Magnetization curves of an Ising model on the close-packed bilayer, with J₁, J₁′, J₃ and J₃′

The infinite close-packed bilayer consists of the integer points (x, y, z) with z = 0 or 1 and x − y ≡ z mod 3, with metric R² = x² + xy + y² + 2z². Each site has a spin σ = ±1, and H = Σ J σᵢσⱼ, counting each pair once, with couplings labelled by symmetry class.

class | R² | example | pairs per site
1 | 3 | (0,0,0) to (1,1,0), Δz = 0 | 3
1′ | 3 | (0,0,0) to (1,0,1), Δz = ±1 | 3/2
3 | 9 | (0,0,0) to (3,0,0), Δz = 0 | 3
3′ | 9 | (0,0,0) to (2,1,1), Δz = ±1 | 3

Bound the least energy per site E₀ at each magnetization M from 0 to 1, for (J₁, J₁′, J₃, J₃′) = (6, 4, 3, 2), (6, −5, 2, −2), (12, 9, −12, −13) and (10, 1, −2, 3).

With spatial averages M = ⟨σ⟩ and C = ⟨σᵢσⱼ⟩, the energy per site is E = 3J₁C₁ + (3/2)J₁′C₁′ + 3J₃C₃ + 3J₃′C₃′. An inequality that holds in every state of a small cluster can be averaged over all the cluster's symmetry images. That makes it a linear constraint on these moments in any configuration, periodic or not. Below, a, b, c, … are the values on a cluster's sites, in order, and brackets give the classes of their pairs. Coexisting domains of two structures attain the chord between their points (M, E). Kanamori's method proves a chord to be E₀ by writing E minus the chord as a sum of nonnegative terms.

For (6, 4, 3, 2), E = 18C₁ + 6C₁′ + 9C₃ + 6C₃′. A search of periodic cells suggests these structures, with moments (M, C₁, C₁′, C₃, C₃′):
I: σ = −1 only where x + y ≡ 0 mod 2 (4-site cell); (0, −1/3, −1/3, −1/3, −1/3); E = −13
II: σ = −1 only at (0,0,0), (0,2,1), with periods (2,2,0), (−2,4,0) (8-site cell); (1/2, 0, 0, 0, 0); E = 0
III: σ = +1 everywhere; (1, 1, 1, 1, 1); E = 39

On the tetrahedron a (0,0,0), b (0,3,0), c (1,0,1), d (−1,1,1) [cd in class 1; ac, ad in 1′; ab in 3; bc, bd in 3′], ⟨(a+b+c+d−1)²⟩ = 5 − 8M + 2C₁ + 4C₁′ + 2C₃ + 4C₃′ ≥ 1, as the sum is odd, so L₁ = 2 − 4M + C₁ + 2C₁′ + C₃ + 2C₃′ ≥ 0.
On the centred triangle a (0,0,0), b (3,0,0), c (1,1,0), d (0,3,0) [ac, bc, cd in 1; ab, ad, bd in 3], ⟨(a+b+c+d−1)²⟩ = 5 − 8M + 6C₁ + 6C₃ ≥ 1, so L₂ = 2 − 4M + 3C₁ + 3C₃ ≥ 0.
On the tetrahedron a (0,0,0), b (1,1,0), c (−1,2,0), d (0,−1,1) [ab, ac, bc in 1; ad in 1′; bd, cd in 3′], ⟨(a+b+c+d−1)²⟩ = 5 − 8M + 6C₁ + 2C₁′ + 4C₃′ ≥ 1, so L₃ = 2 − 4M + 3C₁ + C₁′ + 2C₃′ ≥ 0.
On the regular tetrahedron a (2,−1,0), b (0,0,0), c (1,1,0), d (1,0,1) [ab, ac, bc in 1; ad, bd, cd in 1′], ⟨(a+b+c+d−1)²⟩ = 5 − 8M + 6C₁ + 6C₁′ ≥ 1, so L₄ = 2 − 4M + 3C₁ + 3C₁′ ≥ 0.
Chord I–II is exact, as E − (26M − 13) = (3/4)L₁ + (11/4)L₂ + (9/4)L₃ + (3/4)L₄ ≥ 0.
On (0,0,0), (2,1,1) [in class 3′], L₅ = ⟨(1−a)(1−b)⟩ = 1 − 2M + C₃′ ≥ 0.
On (0,0,0), (3,0,0) [in class 3], L₆ = ⟨(1−a)(1−b)⟩ = 1 − 2M + C₃ ≥ 0.
On (0,0,0), (1,0,1) [in class 1′], L₇ = ⟨(1−a)(1−b)⟩ = 1 − 2M + C₁′ ≥ 0.
On (0,0,0), (1,1,0) [in class 1], L₈ = ⟨(1−a)(1−b)⟩ = 1 − 2M + C₁ ≥ 0.
Chord II–III is exact, as E − (78M − 39) = 6L₅ + 9L₆ + 6L₇ + 18L₈ ≥ 0.

So in a field, with energy E − hM, M = 0 for 0 < h < 26, M = 1/2 for 26 < h < 78 and M = 1 for h > 78. A linear program at fixed M also bounds E₀, starting from the range that the one-site moment leaves each term alone (Fréchet's inequalities). The table gives its bound at the M of I and II as larger clusters are admitted, and the worst gap there, relative to the 13 by which I beats a random arrangement with the same M, which has E = 0.

M | 0 | 1/2 | gap
each term alone (Fréchet) | −39 | 0 | 200%
plus L on ≤ 4 sites | −13 | 0 | 0

For (6, −5, 2, −2), E = 18C₁ − (15/2)C₁′ + 6C₃ − 6C₃′. The candidates are:
IV: σ = −1 only where x + y + z ≡ 0 mod 2 (4-site cell); (0, −1/3, 1/3, −1/3, 1/3); E = −25/2
V: σ = −1 only at (0,0,0), (2,1,1), with periods (2,2,0), (−2,4,0) (8-site cell); (1/2, 0, 1/3, 0, 1/3); E = −9/2
III: M = 1, E = 21/2

On the tetrahedron a (0,0,0), b (1,1,0), c (0,3,0), d (1,0,1) [ab, bc in 1; ad, bd in 1′; ac in 3; cd in 3′], ⟨(a+b+c−d−1)²⟩ = 5 − 4M + 4C₁ − 4C₁′ + 2C₃ − 2C₃′ ≥ 1, so L₉ = 2 − 2M + 2C₁ − 2C₁′ + C₃ − C₃′ ≥ 0.
On the sites of L₄, ⟨(a+b+c−d−1)²⟩ = 5 − 4M + 6C₁ − 6C₁′ ≥ 1, so L₁₀ = 2 − 2M + 3C₁ − 3C₁′ ≥ 0.
On the sites of L₃, ⟨(a+b+c−d−1)²⟩ = 5 − 4M + 6C₁ − 2C₁′ − 4C₃′ ≥ 1, so L₁₁ = 2 − 2M + 3C₁ − C₁′ − 2C₃′ ≥ 0.
Chord IV–V is exact, as E − (16M − 25/2) = (7/4)L₂ + (3/4)L₉ + (9/8)L₁₀ + (21/8)L₁₁ ≥ 0.
Chord V–III is exact, as E − (30M − 39/2) = 6L₆ + (9/2)L₈ + (3/2)L₁₀ + 3L₁₁ ≥ 0.
So M = 0 for 0 < h < 16, M = 1/2 for 16 < h < 30 and M = 1 for h > 30. At M = 0 the linear program's bound, with Fréchet's inequalities always kept, drops from −25/2 to −16 without L₂, −27/2 without L₉, −14 without L₁₀ and −16 without L₁₁. No other single L matters there.

For (12, 9, −12, −13), E = 36C₁ + (27/2)C₁′ − 36C₃ − 39C₃′. The candidates are:
VI: σ = +1 only where x ≡ 0 mod 3 (6-site cell); (−1/3, −1/3, 1/9, 1, 1/9); E = −305/6
VII: σ = −1 only where x ≡ 0 mod 3 (6-site cell); (1/3, −1/3, 1/9, 1, 1/9); E = −305/6
III: M = 1, E = −51/2

On (0,0,0), (0,3,0), (1,0,1) [ac in 1′; ab in 3; bc in 3′], (a−b+c)² ≥ 1 gives L₁₂ = 1 + C₁′ − C₃ − C₃′ ≥ 0.
On (0,0,0), (1,1,0), (−1,2,0) [all pairs in class 1], (a+b+c)² ≥ 1 gives L₁₃ = 1 + 3C₁ ≥ 0.
On a (2,−1,0), b (0,0,0), c (3,0,0), d (1,1,0), e (0,2,1), f (1,3,1) [ab, ac, ad, bd, cd, ef in 1; de in 1′; be, df in a further class 2, with R² = 6; bc in 3; ae, ce, cf in 3′; af, bf in a further class 5, with R² = 15], ⟨(a−b+2c+d−e−f)²⟩ = 9 + 8C₁ − 2C₁′ − 4C₃ − 10C₃′ ≥ 1, so L₁₄ = 4 + 4C₁ − C₁′ − 2C₃ − 5C₃′ ≥ 0.
Chord VI–VII is exact, as E + 305/6 = (71/4)L₁₂ + (19/3)L₁₃ + (17/4)L₁₄ + (39/4)(1 − C₃) ≥ 0.
Chord VII–III is exact, as E − (38M − 127/2) = 19L₈ + (71/4)L₁₂ + (17/4)L₁₄ + (39/4)(1 − C₃) ≥ 0.
So M = 1/3 for 0 < h < 38 and M = 1 for h > 38. At M = 1/3 the linear program's bound drops from −305/6 to −349/6 without L₁₂. No other single L matters there.

For (10, 1, −2, 3), E = 30C₁ + (3/2)C₁′ − 6C₃ + 9C₃′. The candidates are:
VIII: σ = −1 only where 3x + z ≡ 0, 1, 7 mod 9 (6-site cell); (0, −1/3, −1/9, 1, −1/9); E = −103/6
VII: M = 1/3, E = −89/6
IX: σ = −1 only where 3x + z ≡ 1 mod 9 (6-site cell); (2/3, 1/3, 1/3, 1, 1/3); E = 15/2
III: M = 1, E = 69/2

On the sites of L₁₂, (b+c−a)² ≥ 1 gives L₁₅ = 1 − C₁′ − C₃ + C₃′ ≥ 0.
On a (2,−1,0), b (0,0,0), c (1,1,0), d (0,3,0), e (1,0,1), f (−1,1,1), g (0,2,1), add these lines, whose means follow the arrows:
  −(a + c + d + e + f + g) → −6M
  2(ef + eg + fg) + ab + ac + cd → 9C₁
  2dg + ae + ce + cg − (be + bf) → 3C₁′
  −2bd → −2C₃
  2(de + df) + af + ag → 6C₃′
  cf − bg → 0, in class 2
Over 2⁷ states the least sum is −6, so L₁₆ = 6 − 6M + 9C₁ + 3C₁′ − 2C₃ + 6C₃′ ≥ 0.
Chord VIII–VII is exact, as E − (7M − 103/6) = (13/2)L₁₃ + 2L₁₅ + (7/6)L₁₆ + (5/3)(1 − C₃) ≥ 0.
On the sites of L₁, ⟨(b+c+d−a−1)²⟩ = 5 − 4M + 2C₁ − 4C₁′ − 2C₃ + 4C₃′ ≥ 1, so L₁₇ = 2 − 2M + C₁ − 2C₁′ − C₃ + 2C₃′ ≥ 0.
On the sites of L₁₆, add:
  −d − 2b − 3(a + c + e + f + g) → −18M
  ab + ac + cd + ef + eg + fg → 6C₁
  2dg + ae + be + bf + ce + cg → 7C₁′
  −2bd → −2C₃
  af + ag → 2C₃′
  cf − bg → 0, in class 2
Over 2⁷ states the least sum is −9, so L₁₈ = 9 − 18M + 6C₁ + 7C₁′ − 2C₃ + 2C₃′ ≥ 0.
Chord VII–IX is exact, as E − (67M − 223/6) = 20L₈ + (2/3)L₁₅ + 3L₁₇ + (7/6)L₁₈ ≥ 0.
Chord IX–III is exact, as E − (81M − 93/2) = 9L₅ + (3/2)L₇ + 30L₈ + 6(1 − C₃) ≥ 0.
So M = 0 for 0 < h < 7, M = 1/3 for 7 < h < 67, M = 2/3 for 67 < h < 81 and M = 1 for h > 81.

The searches whose results were kept took 0.2 s, with candidate clusters and inequalities already listed.